Extinction rate of branching run-and-tumble particles

Each site of an infinite chain is empty (0) or holds a particle (moving right, R, or left, L). Strings of adjacent sites change as follows:
R → 0 and L → 0 at rate 1 each
R0 → 0R and 0L → L0 at rate 1.5 each
R → L and L → R at rate 2 each
R0 → RR and 0L → LL at rate 0.5 each
Bound the gap α above the empty state: the supremum of the rates at which the mean particle number decays exponentially from every finite start.

Bounds are rounded outwards (lower ones down, upper ones up). Percentages come from the printed bounds.

Let [w] count the occurrences of a pattern w, with * for any site, and let a prime denote the expected rate of change. Empty sites can be eliminated, as in [R0] = [R] − [RL] − [RR]. Then
[L]′ = −2.5[L] + 2[R] − 0.5[LL] − 0.5[RL]
[R]′ = 2[L] − 2.5[R] − 0.5[RL] − 0.5[RR]
[LL]′ = 0.5[L] − 8[LL] + 2[LR] + 1.5[RL] + 2[L*L] − 0.5[LLL] − 2[LRL] + 1.5[RLL]
[LR]′ = 2[LL] − 9[LR] + 2[RR] + 1.5[LLR] + 1.5[LRL] + 1.5[LRR] + 1.5[RLR]
[RL]′ = 2[LL] − 6[RL] + 2[RR] + 4[R*L] − 4[RLL] − 4[RRL]
[RR]′ = 0.5[R] + 2[LR] + 1.5[RL] − 8[RR] + 2[R*R] − 2[RLR] + 1.5[RRL] − 0.5[RRR]

Lower bounds. These equations need not close. It is enough to find a combination F, at least a multiple of the particle number, with F′ ≤ −γF in every finite configuration; then α ≥ γ.
- F = [L] + [R] has F′ = −0.5[L] − 0.5[R] − 0.5[LL] − [RL] − 0.5[RR]. On the configurations R, L, RR, RL, LR, LL, −F′/F is 0.50, 0.50, 0.75, 1.00, 0.50, 0.75. In general −F′ − 0.5F = 0.5[RR] + [RL] + 0.5[LL] ≥ 0, so α ≥ 0.5.
- F = 12[L] + 12[R] − 2[LL] − [LR] − 3[RL] − 2[RR] = 10[R] + 10[L] + [0R] + 2[0L] + [R0] has F′ = −7[L] − 7[R] + 2[LL] + [LR] + 2[RR] − 4[L*L] + [LLL] − 1.5[LLR] + 2.5[LRL] − 1.5[LRR] − 12[R*L] − 4[R*R] + 9[RLL] + 2.5[RLR] + 9[RRL] + [RRR]. On the configurations R, L, RR, RL, LR, LL, −F′/F is 0.58, 0.58, 0.55, 0.67, 0.57, 0.55. In general −F′ − 0.54F = 0.12[RR] + 2.66[RL] + 0.58[LR] + 0.12[LL] + 0.52[0R0] + 0.52[0L0] + 4[R0R] + 12[R0L] + 2.48[RRR] + 2.48[RRL] + 0.98[RLR] + 2.48[RLL] + 4[L0L] + 0.98[LRR] + 0.98[LRL] + 0.98[LLR] + 2.48[LLL] ≥ 0, so α ≥ 0.54.

Upper bounds. Ending the process once its particles span more than 2 sites only speeds the decay. The shapes R, L, RR, RL, LR, LL then have the generator G = [[−3.5,2,0.5,0,0,0], [2,−3.5,0,0,0,0.5], [2,0,−8,2,2,0], [1,1,2,−6,0,2], [1,1,2,0,−10,2], [0,2,0,2,2,−8]]. The vector f = (47, 47, 35, 48, 26, 35) has −Gf = (53, 53, 38, 54, 26, 38) ≤ 1.13f, so α ≤ 1.13. Widths 1, 2, 3, 5, 7 with f optimized give 1.50, 1.13, 0.915, 0.737, 0.668 (the last in 2 s).

An F with F′ ≥ −γF likewise gives α ≤ γ. Linear programs over the patterns up to each length, verified in integers, give:
length | α ≥ | α ≤ | seconds
1 | 0.500 | 1.00 | 0.2
2 | 0.581 | 0.861 | 0.2
3 | 0.602 | 0.774 | 0.3
4 | 0.609 | 0.715 | 0.7
5 | 0.611 | 0.678 | 8

So 0.611 ≤ α ≤ 0.668, a width of 8.5% of the upper bound. Counts of single sites reach 75% of the upper bound.